Free energy of a lattice gas with plaquette interactions

Each site of the infinite square lattice is empty (0) or occupied (1). Every 2×2 block has Boltzmann weight 1 with no particle, one particle, just a pair along x, just a diagonal pair or four particles; 2 with just a pair along y or three particles. Bound κ = lim Z^(1/N), where Z sums these weights on a rectangle of N sites with free boundaries. The free energy per site is −kT ln κ.

Bounds are rounded outwards (lower ones down, upper ones up). Gaps and percentages come from the printed numbers.

Let λₙ and μₙ be the growth factors of Z per row on an open strip and on a cylinder, with rows of n sites along y. Building Z column by column instead uses a matrix S that is symmetric, because the weights are mirror symmetric. Rayleigh's principle for S, with half of a strip as trial vector, gives κ^(n−m) ≥ λₙ/λₘ for odd m < n, and tr Sⁿ gives κⁿ ≤ μₙ for even n (Calkin–Wilf).

Each growth factor is the top eigenvalue of a transfer matrix T. Rows equivalent under spatial symmetry form one class, as do those joined by a slash, which continue alike. Entry (i, j) sums the weights of all rows of class j that can follow one of class i.

Strip of 1, on 0, 1: T = [1 1; 1 1], so λ₁ = 2.
Strip of 2, on 00, 01, 11: T = [1 2 2; 1 2 2; 2 4 1] has the characteristic factor x² − 4x − 9, so λ₂ = 2 + √13 ≈ 5.6056.
Cylinder of 2, joined both ways round, on 00, 01, 11: T = [1 2 4; 1 2 4; 4 8 1], so μ₂ = 9.
Strip of 3, on 000/001/010/101, 011, 111: T = [5 4 4; 10 5 2; 20 4 1] has the characteristic factor x³ − 11x² − 93x + 135, so λ₃ ≈ 16.220.
Cylinder of 3, on 000/001, 011, 111: T = [4 6 8; 8 9 4; 32 12 1] has the characteristic factor x³ − 14x² − 303x + 972, so μ₃ ≈ 24.681.
Strip of 4, on 0000/0001/0010/0101/1001, 0011/1011, 0110, 0111, 1111: T = [8 8 2 8 8; 16 10 4 10 4; 16 16 1 4 4; 32 20 2 5 2; 64 16 4 4 1] maps (20, 23, 21, 29, 40) to (938, 1084, 985, 1367, 1888), so 938/20 ≤ λ₄ ≤ 1888/40. Numerically, λ₄ ≈ 47.052.
Cylinder of 4, on 0000/0001/0101, 0011, 0111, 1111: T = [7 8 16 16; 14 13 20 8; 28 20 25 4; 112 32 16 1] maps (9, 9, 11, 21) to (647, 631, 791, 1493), so 631/9 ≤ μ₄ ≤ 791/11. Numerically, μ₄ ≈ 71.391.
Strip of 5, on 00000/00001/00010/00100/00101/01001/01010/10001/10101, 00011/01011/10011, 00110/01101, 00111/10111, 01110, 01111, 11011, 11111: T = [13 12 8 16 4 16 4 16; 26 15 16 20 8 20 2 8; 26 24 10 20 2 8 8 8; 52 30 20 34 4 10 4 4; 52 48 8 16 1 4 16 4; 104 60 16 20 2 5 8 2; 52 12 32 16 16 16 1 4; 208 48 32 16 4 4 4 1] maps (13, 15, 13, 18, 17, 23, 17, 32) to (1757, 2017, 1798, 2492, 2297, 3169, 2345, 4388), so 2017/15 ≤ λ₅ ≤ 2492/18. Numerically, λ₅ ≈ 136.52.
Cylinder of 6, on 000000/000001/000101/001001/010101, 000011/001011, 000111/010111, 001111, 011011, 011111, 111111: T = [18 36 48 48 12 96 64; 36 63 72 60 18 96 32; 72 108 114 84 24 108 16; 144 180 168 105 24 84 8; 72 108 96 48 33 72 16; 288 288 216 84 36 57 4; 1152 576 192 48 48 24 1] maps (10, 10, 12, 15, 10, 19, 36) to (6084, 5910, 7296, 8955, 5946, 11199, 21276), so 11199/19 ≤ μ₆ ≤ 6084/10. Numerically, μ₆ ≈ 597.46.

Each eigenvalue lies between a Rayleigh quotient and the largest ratio (Tv)ᵢ/vᵢ of a positive vector (Collatz–Wielandt), and what follows uses those enclosures unrounded, or the exact values. The table skips some odd n, takes the best m, and gives the least gap so far in ln κ over the estimated entropy, Δ ≈ 0.589 per site.
n | m | κ ≥ | κ ≤ | gap/Δ | time
2 | 1 | 2.8027 | 3.0000 | 12% | <0.01 s
3 | 1 | 2.8478 | – | 8.8% | <0.01 s
4 | 3 | 2.9007 | 2.9068 | 0.36% | <0.01 s
5 | 3 | 2.9011 | – | 0.33% | <0.01 s
6 | 5 | 2.90162 | 2.90214 | 0.030% | <0.01 s
8 | 7 | 2.901638 | 2.901703 | 0.0038% | <0.01 s
10 | 9 | 2.9016391 | 2.9016485 | 0.00055% | 0.01 s
12 | 11 | 2.9016391 | 2.9016407 | 9.4×10⁻⁵% | 0.03 s
14 | 13 | 2.90163917 | 2.90163942 | 1.5×10⁻⁵% | 0.1 s
16 | 15 | 2.901639174 | 2.901639215 | 2.4×10⁻⁶% | 0.5 s

In ln κ, the row n = 4 lies 0.055% of Δ below the best lower bound and 0.30% above the best upper one, whereas the naive λ₄^(1/4) = 2.619 lies 17% below the lower. Strips and cylinders with rows along x give 2.90104 ≤ κ ≤ 2.90180 up to n = 10.

Altogether 1.065275809 ≤ ln κ ≤ 1.065275824. Averaging each interaction independently, like Pauling, gives κ ≈ 2 × 11/8 = 2.7500, whose logarithm lies 9.1% of Δ below the lower bound.